Tangent bounds for a 2D quantum dot with 13 electrons (7 up, 6 down) at coupling 1/2

In the 2D continuum and in oscillator units, 13 electrons (7 up, 6 down) have H = Σ (pᵢ² + rᵢ²)/2 + Σ 1/(2rᵢⱼ), with 78 pairs. Bound the lowest energy E.

Final and intermediate bounds are rounded outwards (lower ones down, upper ones up), with their coefficients rounded in the safe direction. Gaps come from the printed bounds.

1. No repulsion. The shells hold 1, 2, 3, 1 up and 1, 2, 3 down, with 19 quanta in all, so E ≥ 19 + 13 = 32.

2. One tangent. 1/r is convex in r², so 1/r ≥ 3/(2d) − r²/(2d³) for any d > 0, which leaves a solvable oscillator. The sum of rᵢⱼ² is the particle number times the sum of squared distances from the centre of mass, so only the relative modes soften, to a frequency Ω. Here Ω² = 1 − 6.5/d³ and the constant is 58.5/d. Filling shells, the relative modes give at least 31Ω. At and near the optimized d:
d = 2.3: Ω = √(1 − 6.5/2.3³) ≥ 0.6824 and E ≥ 1 + 31·0.6824 + 58.5/2.3 ≥ 47.58
d = 2.6: Ω = √(1 − 6.5/2.6³) ≥ 0.7938 and E ≥ 1 + 31·0.7938 + 58.5/2.6 ≥ 48.10
d = 3.2: Ω = √(1 − 6.5/3.2³) ≥ 0.8953 and E ≥ 1 + 31·0.8953 + 58.5/3.2 ≥ 47.03

3. A determinant. Fill the unit oscillator's orbitals, labelled by right and left circular quanta: (0,0) (1,0) (0,1) (2,0) (1,1) (0,2) (3,0) for spin up; (0,0) (1,0) (0,1) (2,0) (1,1) (0,2) for spin down. The pair distribution follows from the form factors ⟨a|e^(ik·r)|b⟩, quoted without e^(−x/2), where x = k²/2. Each mode contributes the Laguerre polynomial Lₙ(y) on the diagonal, and the squared modulus (m!/n!)y^(n−m)[Lₘ^(n−m)(y)]² between m < n quanta, with y = x/2.
The diagonal form factors sum to 13 − 19x/2 + 11x²/8 − x³/48, whose square is 169 − 247x + 126x² − 80x³/3 + 439x⁴/192 − 11x⁵/192 + x⁶/2304.
Exchange removes the sum of all squared moduli, 7 + 19x²/4 − x³ + 47x⁴/192 + x⁵/192 + x⁶/2304 (spin up) and 6 + 4x² − x³ + x⁴/4 (spin down).
Halving the rest, Σ⟨e^(ik·rᵢⱼ)⟩ = (78 − 247x/2 + 469x²/8 − 37x³/3 + 43x⁴/48 − x⁵/32)e^(−x). By Fourier transformation, xʲe^(−x) adds to ⟨rˢ⟩ the Gaussian's value times (−s/2)(1 − s/2)…(j − 1 − s/2).
In Σ⟨1/rᵢⱼ⟩ the powers of x count as 1, 1/2, 3/4, 15/8, … times √(π/2), which gives (78 − 247/4 + 1407/32 − 185/8 + 1505/256 − 945/1024)·√(π/2) ≤ 52.702.
No particle can lose a quantum, so the centre of mass is in its ground state, and the relative motion has the oscillator energy 19 + 12 = 31, half of it kinetic.

4. The upper bound. Stretching only the relative coordinates by t gives ⟨H⟩ ≤ 1 + 31/(2t²) + 31t²/2 + 26.351/t. At t = 1.2, E ≤ 56.05.

Result: 48.10 ≤ E ≤ 56.05. The gap is 33.1% of the trial energy's rise above step 1, 24.05. The trial state's pairs have an rms distance of 1.2·√(13·31/78) ≈ 2.73 and a mean 1/r of 0.563, where step 2's tangent at d = 2.6 credits them with 0.365.

The single tangent and the same determinant at other couplings, with gaps relative to the upper bound's rise above 32:
Coupling 0.1: 35.385 ≤ 1 + 31·√(1 − 1.3/2.34³) + 11.7/2.34 ≤ E ≤ 1 + (31/2)(1.04² + 1/1.04²) + 5.2702/1.04 ≤ 37.163, a gap of 34.4%
Coupling 0.3: 41.899 ≤ 1 + 31·√(1 − 3.9/2.45³) + 35.1/2.45 ≤ E ≤ 1 + (31/2)(1.12² + 1/1.12²) + 15.8106/1.12 ≤ 46.917, a gap of 33.6%
Coupling 0.75: 55.521 ≤ 1 + 31·√(1 − 9.75/2.7³) + 87.75/2.7 ≤ E ≤ 1 + (31/2)(1.27² + 1/1.27²) + 39.5265/1.27 ≤ 66.734, a gap of 32.3%
Coupling 1.25: 69.35 ≤ 1 + 31·√(1 − 16.25/2.94³) + 146.25/2.94 ≤ E ≤ 1 + (31/2)(1.4² + 1/1.4²) + 65.8775/1.4 ≤ 86.35, a gap of 31.3%
Coupling 2.5: 99.92 ≤ 1 + 31·√(1 − 32.5/3.4³) + 292.5/3.4 ≤ E ≤ 1 + (31/2)(1.7² + 1/1.7²) + 131.755/1.7 ≤ 128.67, a gap of 29.7%

Second case. 13 electrons (7 up, 6 down) have H = Σ (pᵢ² + rᵢ²)/2 + Σ 4/rᵢⱼ, with 78 pairs.

1. No repulsion. As in the last case.

2. One tangent. Here Ω² = 1 − 52/d³ and the constant is 468/d. Filling shells, the relative modes give at least 31Ω. At and near the optimized d:
d = 3.9: Ω = √(1 − 52/3.9³) ≥ 0.3512 and E ≥ 1 + 31·0.3512 + 468/3.9 ≥ 131.88
d = 4.9: Ω = √(1 − 52/4.9³) ≥ 0.7469 and E ≥ 1 + 31·0.7469 + 468/4.9 ≥ 119.66

3. A determinant. As in the last case.

4. The upper bound. Stretching only the relative coordinates by t gives ⟨H⟩ ≤ 1 + 31/(2t²) + 31t²/2 + 210.81/t. At t = 1.94, E ≤ 172.12.

Result: 131.88 ≤ E ≤ 172.12. The gap is 28.7% of the trial energy's rise above step 1, 140.12. The trial state's pairs have an rms distance of 1.94·√(13·31/78) ≈ 4.41 and a mean 1/r of 0.348, where step 2's tangent at d = 3.9 credits them with 0.221.

The single tangent and the same determinant at other couplings, with gaps relative to the upper bound's rise above 32:
Coupling 0.8: 56.955 ≤ 1 + 31·√(1 − 10.4/2.7³) + 93.6/2.7 ≤ E ≤ 1 + (31/2)(1.3² + 1/1.3²) + 42.1616/1.3 ≤ 68.799, a gap of 32.2%
Coupling 2.4: 97.66 ≤ 1 + 31·√(1 − 31.2/3.4³) + 280.8/3.4 ≤ E ≤ 1 + (31/2)(1.67² + 1/1.67²) + 126.4848/1.67 ≤ 125.53, a gap of 29.8%
Coupling 6: 169.54 ≤ 1 + 31·√(1 − 78/4.4³) + 702/4.4 ≤ E ≤ 1 + (31/2)(2.2² + 1/2.2²) + 316.212/2.2 ≤ 222.96, a gap of 28.0%
Coupling 10: 235.0 ≤ 1 + 31·√(1 − 130/5.13³) + 1170/5.13 ≤ E ≤ 1 + (31/2)(2.6² + 1/2.6²) + 527.02/2.6 ≤ 310.8, a gap of 27.2%
Coupling 20: 369.4 ≤ 1 + 31·√(1 − 260/6.4³) + 2340/6.4 ≤ E ≤ 1 + (31/2)(3.2² + 1/3.2²) + 1054.04/3.2 ≤ 490.7, a gap of 26.4%